Density-matrix conditions for a cube in the extended Hubbard model

The eight sites have one orbital each, and the 12 bonds are 1–2–3–4, 5–6–7–8, 1–4, 1–5, 2–6, 3–7, 4–8 and 5–8. The Hamiltonian is H = −t Σ hᵢⱼ + U Σ nᵢ↑nᵢ↓ + V Σ (nᵢ − 1)(nⱼ − 1), where hᵢⱼ = Σσ (c†ᵢσ cⱼσ + h.c.) hops along a bond. Here t = 1, U = 4 and V = 2 on the bonds, so energies are in units of t.

We bound E₀, the lowest energy of this finite lattice model with eight electrons and any spin, by minimizing ⟨H⟩ under conditions that every two-electron density matrix obeys. The dual solutions are verified in interval arithmetic.

Bounds are rounded outwards (lower ones down, upper ones up, after a tiny safety margin that can shift even round values). Gaps, gains and their percentages come from the printed numbers.

The one-electron levels are ±3 and ±1 (three times), so eight free electrons close a shell below a gap of 2.000. The best determinant found gives E₀ ≤ −11.562 and a Lanczos vector of spin 0 over 4900 determinants gives E₀ ≤ −11.635, a correlation energy of 0.073.

Averaged over spin rotations and the 48 permutations of the sites that preserve H, the one- and two-electron density matrices have 55 distinct entries, which fix ⟨H⟩ and are tied by ⟨Σnᵢ⟩ = 8 and ⟨c†c(Σnᵢ − 8)⟩ = 0. Condition D asks for ⟨A†A⟩ ≥ 0 for every combination A of products cc, which gives blocks of 36 singlet and 28 triplet pairs. Alone, it lets all 28 electron pairs take the ground state of two electrons with the one-body terms divided by 7, after the products of charges are expanded. That energy is at least −2.2785 for a singlet and −2.1533 for a triplet, so E₀ ≥ 24 + 28×(−2.2785) = −39.7980. This puts 5.03 electrons in one orbital.

Q does the same for c†c†, and G for c†c less a constant, with 64 charge and 64 spin operators. T1 and T2 ask for ⟨A†A + AA†⟩ ≥ 0 with A made of ccc or of c†cc, in which three-electron terms cancel; T2 has 512 spin-½ and 224 spin-3/2 operators. Symmetry splits the blocks further.

conditions | largest block | seconds | E₀ ≥ | gap/correlation energy
DQ | 10 | 0.04 | −24.001 | 16940%
DG | 12 | 0.08 | −12.013 | 518%
DQG | 12 | 0.09 | −12.005 | 507%
DQG + T1 | 26 | 0.2 | −11.872 | 325%
DQG + T2 terms within a bond | 14 | 0.1 | −12.005 | 507%
DQG + T2 terms on any two sites | 32 | 0.2 | −11.953 | 436%
DQG + T1 + T2 | 80 | 1.5 | −11.728 | 127%

The optima found violate the missing conditions by these lowest eigenvalues, for A with a unit vector of coefficients over distinct products of spin orbitals.

optimum | Q (singlet, triplet) | G (charge, spin) | T1 (spin ½, 3/2) | T2 (spin ½, 3/2)
D | −2.0, −2.0 | −6.1, −15 | −2.4, −2.4 | −15, −15
DQ | imposed | −1.3, −1.2 | −0.50, −0.31 | −1.3, −1.2
DG | −0.016, −0.00026 | imposed | −0.058, −0.0015 | −0.12, −0.070
DQG | imposed | imposed | −0.034, −0.0013 | −0.12, −0.040
DQG + T1 | imposed | imposed | imposed | −0.12, −0.00027

A most violated T2 operator at the DQG optimum has 0.2%, 24.5% and 75.3% of its weight on one, two and three sites. Of the 0.277 that T1 and T2 gain together, T1 alone brings 48% and T2 within bonds 0%. Taking one block out of DQG lowers its unrounded bound by 11.995 for G's charge block, 0.212 for G's spin block, 0.007 for D's singlets and 0.007 for Q's singlets, and by under 0.001 for D's triplets or Q's triplets. Some of the uncertified optimal moments compare with the symmetry-averaged trial state's as follows.

moment | DQ | DQG | all five | trial state
⟨n₁↑n₁↓⟩ | 0.000 | 0.413 | 0.426 | 0.432
⟨h₁₂⟩ | 0.000 | 0.603 | 0.582 | 0.566
⟨S₁·S₂⟩ | 0.000 | −0.036 | −0.034 | −0.031
natural occupation 3 | 1.000 | 1.443 | 1.409 | 1.381
natural occupation 4 | 1.000 | 1.443 | 1.409 | 1.381
natural occupation 5 | 1.000 | 0.557 | 0.591 | 0.619
natural occupation 6 | 1.000 | 0.557 | 0.591 | 0.619

As the electron number N varies, the first three rungs give these lower bounds.

N | best determinant | trial spin | E₀ ≤ | DQ | DG | DQG | last gap/correlation energy
4 | −2.960 | 0 | −3.596 | −5.707 | −3.939 | −3.939 | 54%
5 | −6.496 | 3/2 | −7.027 | −11.303 | −7.731 | −7.728 | 132%
6 | −8.465 | 0 | −9.006 | −16.535 | −10.296 | −10.291 | 238%
7 | −10.017 | 1/2 | −10.296 | −20.897 | −11.768 | −11.741 | 518%
8 | −11.562 | 0 | −11.635 | −24.001 | −12.013 | −12.005 | 507%
9 | −6.017 | 1/2 | −6.296 | −16.897 | −9.125 | −7.741 | 518%
10 | −0.465 | 0 | −1.006 | −8.535 | −4.518 | −2.291 | 238%